A one-dimensional cluster A₂BC with contact forces

The real line holds two bosons A of mass 5, one particle B of mass 3 and a fixed centre C. H = Σpᵢ²/2mᵢ + Σgᵢⱼδ(xᵢ − xⱼ) over six pairs (ħ = 1), where g(AA) = 1, g(AB) = −1, g(AC) = −2 and g(BC) = −2. Is A₂BC stable, and where is the bottom E of its spectrum?

Decimal bounds, including those on the margin of stability, are rounded outwards (lower ones down, upper ones up). Percentages come from the printed bounds.

A pair of reduced mass μ has the cusp exp(−κ|x|), with κ = −μg: κ(AA) = −1 × 5/2 = −5/2, κ(AB) = 1 × 15/8 = 15/8, κ(AC) = 2 × 5 = 10 and κ(BC) = 2 × 3 = 6. So AB is bound at −½ × 15/8 × 1 = −15/16, AC is bound at −½ × 10 × 2 = −10 and BC is bound at −½ × 6 × 2 = −6.

Share each particle's kinetic energy equally among its attractive pairs (two for A, three for B), which then have reduced masses μ(AB) = 90/19, μ(AC) = 10 and μ(BC) = 9. Dropping the AA repulsion leaves E ≥ −Σμg²/2 = −1192/19 ≥ −62.7369.

Barta: E is at least the least Hψ/ψ of any positive ψ. The product ψ of the six cusps cancels every δ, and decays in each gap at the rate a = Σκ of the pairs spanning it. With vᵢ = −∂ᵢ ln ψ/mᵢ, the six orderings up to reflection have
ordering | a | v | Hψ/ψ = −Σ½mv² | probability
AABC | 75/8, 95/4, 26 | −15/8, −23/8, −3/4, 0 | −1125/128 − 2645/128 − 27/32 = −1939/64 | 0.0662
AACB | 75/8, 95/4, 39/4 | −15/8, −23/8, 0, 13/4 | −1125/128 − 2645/128 − 507/32 = −2899/64 | 0.1766
ABAC | 75/8, 123/8, 26 | −15/8, −2, −17/8, 0 | −1125/128 − 6 − 1445/128 = −1669/64 | 0.1023
ABCA | 75/8, 123/8, 75/8 | −15/8, −2, 0, 15/8 | −1125/128 − 6 − 1125/128 = −1509/64 | 0.2837
ACAB | 75/8, 123/8, 39/4 | −15/8, 0, 9/8, 13/4 | −1125/128 − 405/128 − 507/32 = −1779/64 | 0.2728
BAAC | 39/4, 123/8, 26 | −13/4, −9/8, −17/8, 0 | −507/32 − 405/128 − 1445/128 = −1939/64 | 0.0984
The least value, in AACB, proves E ≥ −2899/64 ≥ −45.2969. The probabilities go as 1/Πa, and averaging with their unrounded values gives E ≤ −29.9261.

The v need not be a gradient. Squaring ∂ᵢ + mᵢvᵢ proves E ≥ −max Σ½mv² whenever the separation speeds of two neighbours, before and after their exchange, add up to at least −2g: −2 for AA, 2 for AB, 4 for AC and 4 for BC. The centre C keeps v = 0. The optimum rounds to this, with v reversed and negated in mirror images.
ordering | v | Σ½mv²
AABC | −1.8, −2.8, −1.38, 0 | 30.5566
AACB | −1.45, −2.45, 0, 2.62 | 30.5591
ABAC | −2.27, −2.46, −1.88, 0 | 30.79565
ABCA | −2.31, −2, 0, 2.12 | 30.57625
ACAB | −1.89, 0, 1.55, 3.24 | 30.6829
BAAC | −3.3, −1.11, −2.11, 0 | 30.5455
In ACAB, for instance, AC has 1.89 + 2.11 = 4 with CAAB, CA has 1.55 + 2.45 = 4 with AACB and AB has 1.69 + 0.31 = 2 with ACBA. Hence E ≥ −30.79565.

For an upper bound, let the rate in a gap depend freely on the two groups that it separates: a = 9.9 for A–ABC, 9.1 for B–A₂C, 26.4 for C–A₂B, 22.6 for A₂–BC and 16.3 for AB–AC.
ordering | probability | v | Σ½mv² | contacts Σga
AABC | 0.0689 | −1.98, −2.54, −19/15, 0 | 28.34 | 9.9 − 22.6 − 52.8 = −65.5
AACB | 0.1999 | −1.98, −2.54, 0, 91/30 | 39.73 | 9.9 − 45.2 − 18.2 = −53.5
ABAC | 0.0955 | −1.98, −32/15, −2.02, 0 | 26.83 | −9.9 − 16.3 − 52.8 = −79
ABCA | 0.2547 | −1.98, −32/15, 0, 1.98 | 26.43 | −9.9 − 32.6 − 19.8 = −62.3
ACAB | 0.2771 | −1.98, 0, 1.44, 91/30 | 28.79 | −19.8 − 32.6 − 9.1 = −61.5
BAAC | 0.1039 | −91/30, −1.44, −2.02, 0 | 29.19 | −9.1 + 16.3 − 52.8 = −45.6
The unrounded entries give E ≤ −30.2027, and sums of 3, 8 and 24 such functions, with identical particles told apart and then symmetrized, give −30.2431, −30.3322 and −30.3611 (1.4 s).

Against E ≤ −30.3611, relative gaps are 107% for shared kinetic energy, 49% for Barta and 0.84% for the unrounded v, whose bound is −30.6157 (10 ms). Dropping the AA repulsion lowers that to −35.401. Uncertified, the optimum's multipliers (and the trial state) give probability 0.272 (0.277) to ACAB, 0.229 (0.244) to ABCA and 0.243 (0.217) to AACB, the trial state's three likeliest orderings, while ⟨δ⟩ is 3.93 (4.21) for AA, 5.24 (5.11) for AB, 9.75 (9.78) for AC and 7.84 (7.80) for BC.

The same bound on the fragments gives thresholds of at least −20.4698 for A + ABC, at least −15.9439 for B + A₂C, −175/16 for AB + AC, −6 for A₂ + BC and at least −1.8262 for C + A₂B. So A₂BC is stable, by at least 9.8913, or about 33% of |E|.